Casimir inequalities for a spin-1 Heisenberg strip with three sites, one triangle and one square per cell

Each cell n ∈ ℤ has spins aₙ, bₙ and cₙ of length 1 (ħ = 1), and

H = Σₙ [4 (aₙ·bₙ + aₙ·cₙ + aₙ·aₙ₊₁ + bₙ·cₙ) − cₙ·aₙ₊₂].

Bound the ground-state energy per cell, e, in exact rationals by adding angular momenta.

Bounds and percentage ranges are rounded outwards (lower ends down, upper ends up). The gap and percentages come from the printed bounds.

Averaged over n, let x = ⟨aₙ·bₙ⟩, y = ⟨aₙ·cₙ⟩, z = ⟨aₙ·aₙ₊₁⟩, u = ⟨bₙ·cₙ⟩ and v = ⟨cₙ·aₙ₊₂⟩, so that e = 4x + 4y + 4z + 4u − v. A block here is two groups of spins, with one coupling inside each and one between them. The pairs in a group of total length A add up to [A(A + 1) − Σs(s + 1)]/2, and groups of lengths A ≥ B have a scalar product in [−B(A + 1), AB]. A block's lowest level is a linear inequality on the means, and a linear program combines these.

Single bonds give x ≥ −2, y ≥ −2, z ≥ −2, u ≥ −2 and v ≤ 1, so e ≥ −8 − 8 − 8 − 8 − 1 = −33.

Blocks of three spins:
- (a₁ + b₁ + c₁)² ≥ 0 puts its three pairs' sum at or above (0 − 3×2)/2, so x + y + u ≥ −3 (the last optimum had −6).
- a₂·(a₁ + a₃) ≥ −1×(2 + 1), so z ≥ −3/2 (was −2).
Then e = 4(x + y + u) + 4z − v ≥ −12 − 6 − 1 = −19. An optimal point is x = −1, y = −1, z = −3/2, u = −1, v = 1. Such blocks of four, five or six gain nothing in x, y, z, u and v alone.

Bring in the uncoupled p = ⟨cₙ·aₙ₊₁⟩ and q = ⟨bₙ·aₙ₊₁⟩, which must cancel in the end:
- With b₁ + c₁ + a₂ of length 0, 1, 2 or 3, 2 a₁·(b₁ + c₁ + a₂) + b₁·c₁ + b₁·a₂ + c₁·a₂ is at least 0 − 3 = −3, −4 − 2 = −6, −6 + 0 = −6 or −8 + 3 = −5, so 2x + 2y + 2z + u + p + q ≥ −6.
- With b₁ + c₁ of length 0, 1 or 2, a₁·(b₁ + c₁) + 2 b₁·c₁ is at least 0 − 4 = −4, −2 − 2 = −4 or −3 + 2 = −1, so x + y + 2u ≥ −4.
- With a₂ + a₃ of length 0, 1 or 2, −c₁·(a₂ + a₃) + a₂·a₃ is at least 0 − 2 = −2, −1 − 1 = −2 or −2 + 1 = −1, so z − v − p ≥ −2.
- With b₁ + c₁ of length 0, 1 or 2, −a₂·(b₁ + c₁) + b₁·c₁ is at least 0 − 2 = −2, −1 − 1 = −2 or −2 + 1 = −1, so u − p − q ≥ −2.
- b₁·a₂ ≤ 1×1, so q ≤ 1.
Then e = (3/2)(2x + 2y + 2z + u + p + q) + (x + y + 2u) + (z − v − p) + (1/2)(u − p − q) − q ≥ −9 − 4 − 2 − 1 − 1 = −17. An optimal point is x = −1, y = 0, z = −3/2, u = −3/2, v = 1, p = −1/2, q = 1.

All two-group blocks of up to six among nine consecutive spins (ordered a₁, b₁, c₁, a₂, …), with 24 unknowns, give e ≥ −16 from 8 inequalities, a separate certificate that is not printed. The uncoupled p and q were picked with hindsight, by trying subsets of the means in this program's certificate.

From above, take products of blocks in which two groups at full length are coupled to their least total spin. The projection theorem gives the moments, and a bond between blocks has their product. Periods of 1, 2 and 3 cells were searched.
- Single spins, repeated every two cells: point a₁, c₁, b₂ up and b₁, a₂, c₂ down. Then x = −1, y = 1, z = −1, u = −1 and v = 1, so e ≤ −9.
- Pairs, repeated every two cells: couple b₁ with c₁ to a singlet, so that ⟨b₁·c₁⟩ = −2; likewise b₂ with c₂; point a₁ up and a₂ down. Then x = 0, y = 0, z = −1, u = −2 and v = 0, so e ≤ −12.
- Up to five spins: nothing lower was found.

Numerically, locally translation-invariant density matrices on 7 spins certify e ≥ −14.776 (0.6 s for the best cluster tried), and a matrix-product state of bond dimension 32 certifies e ≤ −14.303 (3 s). The gap between the rational bounds −16 (from all two-group blocks) and −12 is 4.00, about 28% of |e| ≈ 14.303. By the numerical bounds, the rational lower bound's own error is 30 to 43% of that gap.

The matrix-product state has x = −0.8263, y = −0.7812, z = −0.9634, u = −0.9991, v = 0.0239, p = 0.2489 and q = 0.5108 (uncertified). Its excess over −17 is the sum of each inequality's slack times its multiplier:

inequality | slack | multiplier | product
2x + 2y + 2z + u + p + q ≥ −6 | 0.6188 | 3/2 | 0.9282
x + y + 2u ≥ −4 | 0.3943 | 1 | 0.3943
z − v − p ≥ −2 | 0.7638 | 1 | 0.7638
u − p − q ≥ −2 | 0.2412 | 1/2 | 0.1206
q ≤ 1 | 0.4892 | 1 | 0.4892

These products, from the rounded means, add up to 2.6961.